Nucleation of superconductivity in a film in a stepped magnetic field

The linearized Ginzburg–Landau operator H = −∂²/∂x² + (−i∂/∂y − A(x))² acts in the continuum strip, with ∂ψ/∂x = ½ψ at x = 0 and ∂ψ/∂x = 0 at x = 2. The field B = A′ is 1 for 0 < x < 1 and 0 for 1 < x < 2, and A(0) = 0. Enclose E, the bottom of the spectrum.

Bounds are rounded outwards (lower ones down, upper ones up), and the least values of G and the parabolas' minima are rounded down. Gaps come from the printed numbers.

Here A = x and 1 in turn. For ψ = e^(iky)f(x), the potential for f is (A − k)², with lowest level E(k).

From above, take f = 5 + 4x − x² on 0 < x < 2.
x | ∫f² | ∫f′² | ∫Af² | ∫A²f²
0 to 1 | 226/5 | 28/3 | 259/10 | 642/35
1 to 2 | 376/5 | 4/3 | 376/5 | 376/5
The best k is ⟨A⟩ ≈ 0.8397, with energy 0.0886 + 0.7769 − 0.7051 + 0.1038 (the last from the boundary), so E ≤ 0.265.

At k = 0.8, for any continuous F, expanding ∫(f′ + Ff)² ≥ 0 bounds E(k) by the least of G = F′ − F² + (A − 0.8)².
x | F | G | least
0 to 0.25 | −0.5 + 0.16x | 0.55 − 1.44x + 0.9744x² | 0.250
0.25 to 0.5 | −0.54 + 0.32x | 0.6684 − 1.2544x + 0.8976x² | 0.265
0.5 to 0.75 | −0.54 + 0.32x | 0.6684 − 1.2544x + 0.8976x² | 0.230
0.75 to 1 | −0.54 + 0.32x | 0.6684 − 1.2544x + 0.8976x² | 0.232
1 to 1.25 | −0.46 + 0.24x | 0.0684 + 0.2208x − 0.0576x² | 0.231
1.25 to 1.5 | −0.46 + 0.24x | 0.0684 + 0.2208x − 0.0576x² | 0.254
1.5 to 1.75 | −0.4 + 0.2x | 0.08 + 0.16x − 0.04x² | 0.230
1.75 to 2 | −0.4 + 0.2x | 0.08 + 0.16x − 0.04x² | 0.237
The boundary terms have the right sign, as F(0) = −0.5 ≥ −0.5 and F(2) = 0 ≤ 0, so E(0.8) ≥ 0.230, against an uncertified estimate of 0.263.

A ranges from 0 to 1, and beyond those k the potential only rises. In between, E(k) − k² is a minimum of functions linear in k, so it's concave and lies above its chords. Fine step potentials bound E(k) at each node:
k | E(k) ≥ | parabola below E back to the last node (rounded) | its minimum
0 | 0.892 | – | –
0.8 | 0.263 | k² − 1.5863k + 0.8920 | 0.262 at 0.79
1 | 0.286 | k² − 1.6850k + 0.9710 | 0.261 at 0.84
The weakest stretch, 0.8 to 1, gives E ≥ 0.261.

Finite elements at k = 0.838 give E ≤ 0.261916. Adding nodes where the bound is weakest, with each E(k) bounded to five places:
nodes | weakest k | lower | gap/max abs(B) | seconds
2 | 0.80 | 0.247 | 0.015 | 0.04
4 | 0.84 | 0.261878 | 3.8e-5 | 0.07
With 4 nodes, the parabolas stay above the unrounded upper bound outside [0.8, 1], so any minimizing k lies there.

At k = 0.838, ⟨x⟩ ≈ 1.16, ⟨(A − k)²⟩ ≈ 0.0734 and E″ ≈ 1.8, and the regions hold 0.3759 and 0.6241 of the state (uncertified).